Three-spin clusters in a Heisenberg magnet on a graph of seven sites and seven bonds

Site i has spin sᵢ and spin vector Sᵢ (ħ = 1). Enclose the lowest eigenvalue E₀ of
  (a) H = 4S₁·S₂ + 3S₂·S₃ + 3S₃·S₄ + 3S₃·S₅ + 2S₄·S₆ + 2S₅·S₆ + 4S₆·S₇, with all spins 1/2
  (b) H = 2S₁·S₂ + 3S₂·S₃ + 2S₃·S₄ + S₃·S₅ + 3S₄·S₆ + S₅·S₆ + 3S₆·S₇, with all spins 1/2

Bounds are rounded outwards (lower ones down, upper ones up). Percentages come from the rounded numbers as printed.

(a) Giving each term its own lowest eigenvalue, E₀ ≥ −63/4. On the doublets of three spins ½, the swaps 2Sᵢ·Sⱼ + ½ act as reflections in mirrors 60° apart. So a cluster with couplings u, v, w has the levels −(u + v + w)/4 ± R/2, with R² = u² + v² + w² − uv − uw − vw, and a quartet at (u + v + w)/4. Split H into these parts:
  4S₁·S₂ + 3S₂·S₃ has R² = 16 + 9 − 12 = 13, minimum −7/4 − √13/2
  3S₃·S₄ + 3S₃·S₅ has R² = 9 + 9 − 9 = 9, minimum −3
  2S₄·S₆ + 2S₆·S₇ has R² = 4 + 4 − 4 = 4, minimum −2
  2S₅·S₆ + 2S₆·S₇ has R² = 4, minimum −2
The shared terms add up: 2 + 2 = 4 for S₆·S₇. So E₀ ≥ −35/4 − √13/2 ≥ −10.5528.

For an upper bound, take −2a + 3b − c − d, where a = (1,2)(3,4)(5,6), b = (1,2)(3,5)(6,7), c = (1,2)(3,7)(4,5), d = (1,4)(2,3)(6,7) are products of singlets (↑↓ − ↓↑)/√2, with the free spin up. Between two of them, Sᵢ·Sⱼ is −3/4 or 3/4 times the overlap if their bonds link i to j in an odd or even number of steps, and otherwise 0. So
  ⟨a|H|a⟩ = (3/4)(−4 − 3 − 2) = −27/4
  ⟨a|b⟩ = −1/4, ⟨a|H|b⟩ = (−3/16)(−4 − 3 − 3 − 2 − 2 − 4) = 27/8
  ⟨a|c⟩ = −1/4, ⟨a|H|c⟩ = (−3/16)(−4 − 3 + 3 + 2 − 2 + 4) = 0
  ⟨a|d⟩ = 1/4, ⟨a|H|d⟩ = (3/16)(−4 − 3 − 3 − 2 − 4) = −3
  ⟨b|H|b⟩ = (3/4)(−4 − 3 − 4) = −33/4
  ⟨b|c⟩ = 1/4, ⟨b|H|c⟩ = (3/16)(−4 + 3 − 3 + 2 − 2 − 4) = −3/2
  ⟨b|d⟩ = −1/4, ⟨b|H|d⟩ = (−3/16)(−4 − 3 − 3 − 3 − 4) = 51/16
  ⟨c|H|c⟩ = (3/4)(−4) = −3
  ⟨c|d⟩ = 1/8, ⟨c|H|d⟩ = (3/32)(−4 − 3 − 3 + 3 − 2 + 2 − 4) = −33/32
  ⟨d|H|d⟩ = (3/4)(−3 − 4) = −21/4
and ⟨H⟩ = [4·(−27/4) − 12·(27/8) + 4·(−3) + 9·(−33/4) − 6·(−3/2) − 6·(51/16) − 3 + 2·(−33/32) − 21/4]/[4 − 12·(−1/4) + 4·(−1/4) + 4·(1/4) + 9 − 6·(1/4) − 6·(−1/4) + 1 + 2·(1/8) + 1] = −2787/292 ≤ −9.5445.

Hence −10.5528 ≤ E₀ ≤ −9.5445, a gap of 11% of the trial energy's depth below the spectrum's mean (at 0). Numerically (uncertified) E₀ ≈ −9.7463, so the lower bound has 80% of the slack.

(b) Term by term, E₀ ≥ −45/4. Split H into these parts:
  2S₁·S₂ + 2S₂·S₃ has R² = 4, minimum −2
  S₂·S₃ + S₃·S₄ has R² = 1 + 1 − 1 = 1, minimum −1
  S₃·S₄ + S₃·S₅ has R² = 1, minimum −1
  (1/2)S₄·S₆ + (1/2)S₅·S₆ has R² = 1/4 + 1/4 − 1/4 = 1/4, minimum −1/2
  (5/2)S₄·S₆ + (5/2)S₆·S₇ has R² = 25/4 + 25/4 − 25/4 = 25/4, minimum −5/2
  (1/2)S₅·S₆ + (1/2)S₆·S₇ has R² = 1/4, minimum −1/2
Here 2 + 1 = 3 for S₂·S₃; 1 + 1 = 2 for S₃·S₄; 1/2 + 5/2 = 3 for S₄·S₆; 1/2 + 1/2 = 1 for S₅·S₆; 5/2 + 1/2 = 3 for S₆·S₇. So E₀ ≥ −15/2 = −7.5.

For an upper bound, take 2a + b − c − d, where a = (1,2)(3,4)(6,7), b = (1,7)(2,3)(4,6), c = (1,4)(2,3)(6,7), d = (1,2)(3,5)(4,6). So
  ⟨a|H|a⟩ = (3/4)(−2 − 2 − 3) = −21/4
  ⟨a|b⟩ = 1/4, ⟨a|H|b⟩ = (3/16)(−2 − 3 − 2 − 3 − 3) = −39/16
  ⟨a|c⟩ = −1/2, ⟨a|H|c⟩ = (−3/8)(−2 − 3 − 2 − 3) = 15/4
  ⟨a|d⟩ = −1/4, ⟨a|H|d⟩ = (−3/16)(−2 − 2 − 1 − 3 − 1 − 3) = 9/4
  ⟨b|H|b⟩ = (3/4)(−3 − 3) = −9/2
  ⟨b|c⟩ = −1/2, ⟨b|H|c⟩ = (−3/8)(−3 − 3 − 3) = 27/8
  ⟨b|d⟩ = −1/4, ⟨b|H|d⟩ = (−3/16)(−2 − 3 − 1 − 3) = 27/16
  ⟨c|H|c⟩ = (3/4)(−3 − 3) = −9/2
  ⟨c|d⟩ = 1/8, ⟨c|H|d⟩ = (3/32)(−2 − 3 − 2 − 1 − 3 − 1 − 3) = −45/32
  ⟨d|H|d⟩ = (3/4)(−2 − 1 − 3) = −9/2
and ⟨H⟩ = [4·(−21/4) + 4·(−39/16) − 4·(15/4) − 4·(9/4) − 9/2 − 2·(27/8) − 2·(27/16) − 9/2 + 2·(−45/32) − 9/2]/[4 + 4·(1/4) − 4·(−1/2) − 4·(−1/4) + 1 − 2·(−1/2) − 2·(−1/4) + 1 + 2·(1/8) + 1] = −433/68 ≤ −6.3676.

Hence −7.5 ≤ E₀ ≤ −6.3676, a gap of 18% of the trial energy's depth below the spectrum's mean (at 0). Numerically E₀ ≈ −6.6010, so the lower bound has 79% of the slack.